A one-dimensional mixture of three Bose gases and one Fermi gas with contact repulsion

Spinless particles fill an infinite line, with ħ = 1, total density 1 and pair potentials λc δ(x − x′). We bound the ground-state energy per particle, E, at λ = 0.02, 0.2, 1 and 2.

Species | Density | Mass | c with A | c with B | c with C | c with D
A (boson) | 0.3 | 1 | 4 | 1 | 1 | 3
B (boson) | 0.1 | 1 | 1 | 2 | 1 | 2
C (boson) | 0.3 | 1 | 1 | 1 | 3 | 2
D (fermion) | 0.3 | 4 | 3 | 2 | 2 | –

Bounds on E and e(γ) are rounded outwards (lower ones down, upper ones up). Gaps come from the printed numbers.

A Lieb–Liniger gas of density n, inverse mass μ and coupling g has the energy density μn³e(γ)/2, with γ = g/(μn). Here e rises from γ at weak coupling to π²/3, and is enclosed from its integral equation, at the unrounded γ. The lowest state of any symmetry is bosonic, so this is a lower bound for any set of species that share μ and g. Split H into such pieces, where the μ's of those that hold a species add to at most its 1/mass, and the g's of those that hold a pair to at most its λc. The pieces' energies add to a lower bound. Like fermions never meet, so their coupling counts as ∞.

λ | Piece | n | μ | g | γ | e(γ) ≥ | Energy
0.02 | ABD | 0.7 | 0.019 | 0.02 | 1.50 | 0.8637 | 0.00281
0.02 | ACD | 0.9 | 0.027 | 0.02 | 0.823 | 0.5493 | 0.00541
0.02 | BCD | 0.7 | 0.019 | 0.02 | 1.50 | 0.8637 | 0.00281
0.02 | AD | 0.6 | 0.014 | 0.02 | 2.38 | 1.175 | 0.00178
0.02 | A | 0.3 | 0.94 | 0.02 | 0.0709 | 0.06323 | 0.00080
0.02 | C | 0.3 | 0.954 | 0.02 | 0.0699 | 0.06235 | 0.00080
0.02 | D | 0.3 | 0.171 | ∞ | ∞ | 3.289 | 0.00759
So E ≥ 0.0220.
0.2 | ABCD | 1 | 0.13 | 0.2 | 1.54 | 0.8778 | 0.0571
0.2 | AD | 0.6 | 0.088 | 0.34 | 6.44 | 1.975 | 0.0188
0.2 | CD | 0.6 | 0.032 | 0.13 | 6.77 | 2.015 | 0.0070
0.2 | A | 0.3 | 0.782 | 0.26 | 1.11 | 0.6910 | 0.0073
0.2 | B | 0.1 | 0.87 | 0.2 | 2.30 | 1.149 | 0.0005
0.2 | C | 0.3 | 0.838 | 0.27 | 1.07 | 0.6748 | 0.0076
So E ≥ 0.098. Unused coupling: AD 0.06, BD 0.2, CD 0.07.
1 | ABCD | 1 | 0.25 | 1 | 4.00 | 1.584 | 0.1980
1 | A | 0.3 | 0.75 | 3 | 13.3 | 2.501 | 0.0253
1 | B | 0.1 | 0.75 | 1 | 13.3 | 2.501 | 0.0009
1 | C | 0.3 | 0.75 | 2 | 8.89 | 2.225 | 0.0225
So E ≥ 0.246. Unused coupling: AD 2, BD 1, CD 1.
2 | ABCD | 1 | 0.25 | 1.3 | 5.20 | 1.801 | 0.2251
2 | ABC | 0.7 | 0.39 | 0.677 | 2.48 | 1.205 | 0.0806
2 | A | 0.3 | 0.36 | 6.023 | 55.8 | 3.066 | 0.0149
2 | B | 0.1 | 0.36 | 2.023 | 56.2 | 3.067 | 0.0006
2 | C | 0.3 | 0.36 | 4.023 | 37.3 | 2.964 | 0.0144
So E ≥ 0.335. Unused coupling: AB 0.023, AC 0.023, AD 4.7, BC 0.023, BD 2.7, CD 2.7.

From above, a group of species shares one Lieb–Liniger wavefunction, with μ averaged over its particles and g over its pairs. Groups that overlap are independent, and add the mean field λc n n′ for each two of their species. Separate domains divide the line; n is then the density inside one, and its energy is weighted by its share.

λ | Group | Domain (share) | n | μ | g | γ | e(γ) ≤ | Energy
0.02 | A | 1 (1) | 0.3 | 1 | 0.08 | 0.267 | 0.2129 | 0.00287
0.02 | B | 1 (1) | 0.1 | 1 | 0.04 | 0.400 | 0.3030 | 0.00015
0.02 | C | 1 (1) | 0.3 | 1 | 0.06 | 0.200 | 0.1647 | 0.00222
0.02 | D | 1 (1) | 0.3 | 0.25 | ∞ | ∞ | 3.290 | 0.01110
Mean field adds 0.01320, so E ≤ 0.0296.
0.2 | A | 1 (1) | 0.3 | 1 | 0.8 | 2.67 | 1.261 | 0.0170
0.2 | B | 1 (1) | 0.1 | 1 | 0.4 | 4.00 | 1.585 | 0.0008
0.2 | C | 1 (1) | 0.3 | 1 | 0.6 | 2.00 | 1.051 | 0.0142
0.2 | D | 1 (1) | 0.3 | 0.25 | ∞ | ∞ | 3.290 | 0.0111
Mean field adds 0.1320, so E ≤ 0.176.
1 | A | 1 (0.68) | 15/34 | 1 | 4 | 9.07 | 2.241 | 0.0654
1 | BC | 1 (0.68) | 10/17 | 1 | 35/16 | 3.72 | 1.525 | 0.1055
1 | D | 2 (0.32) | 15/16 | 0.25 | ∞ | ∞ | 3.290 | 0.1084
Mean field adds 0.1765, so E ≤ 0.456.
2 | ABC | 1 (0.72) | 35/36 | 1 | 190/49 | 3.99 | 1.583 | 0.5237
2 | D | 2 (0.28) | 15/14 | 0.25 | ∞ | ∞ | 3.290 | 0.1416
So E ≤ 0.666.

Method | λ = 0.02 | λ = 0.2 | λ = 1 | λ = 2
E ≥, pieces of one species (0.03 s per λ) | 0.0163 | 0.043 | 0.077 | 0.087
E ≥, pieces of up to two species (0.09 s) | 0.0205 | 0.086 | 0.197 | 0.247
E ≥, pieces of up to three species (0.2 s) | 0.0220 | 0.096 | 0.227 | 0.305
E ≥, pieces of up to four species (0.2 s) | 0.0220 | 0.098 | 0.246 | 0.335
E ≤, all independent | 0.0296 | 0.176 | 0.738 | 1.408
E ≤, one group | 1.2749 | 1.275 | 1.275 | 1.275
E ≤, all apart | 0.0675 | 0.259 | 0.612 | 0.792
E ≤, best grouping | 0.0296 | 0.176 | 0.456 | 0.666
best gap/upper bound | 26% | 44% | 46% | 50%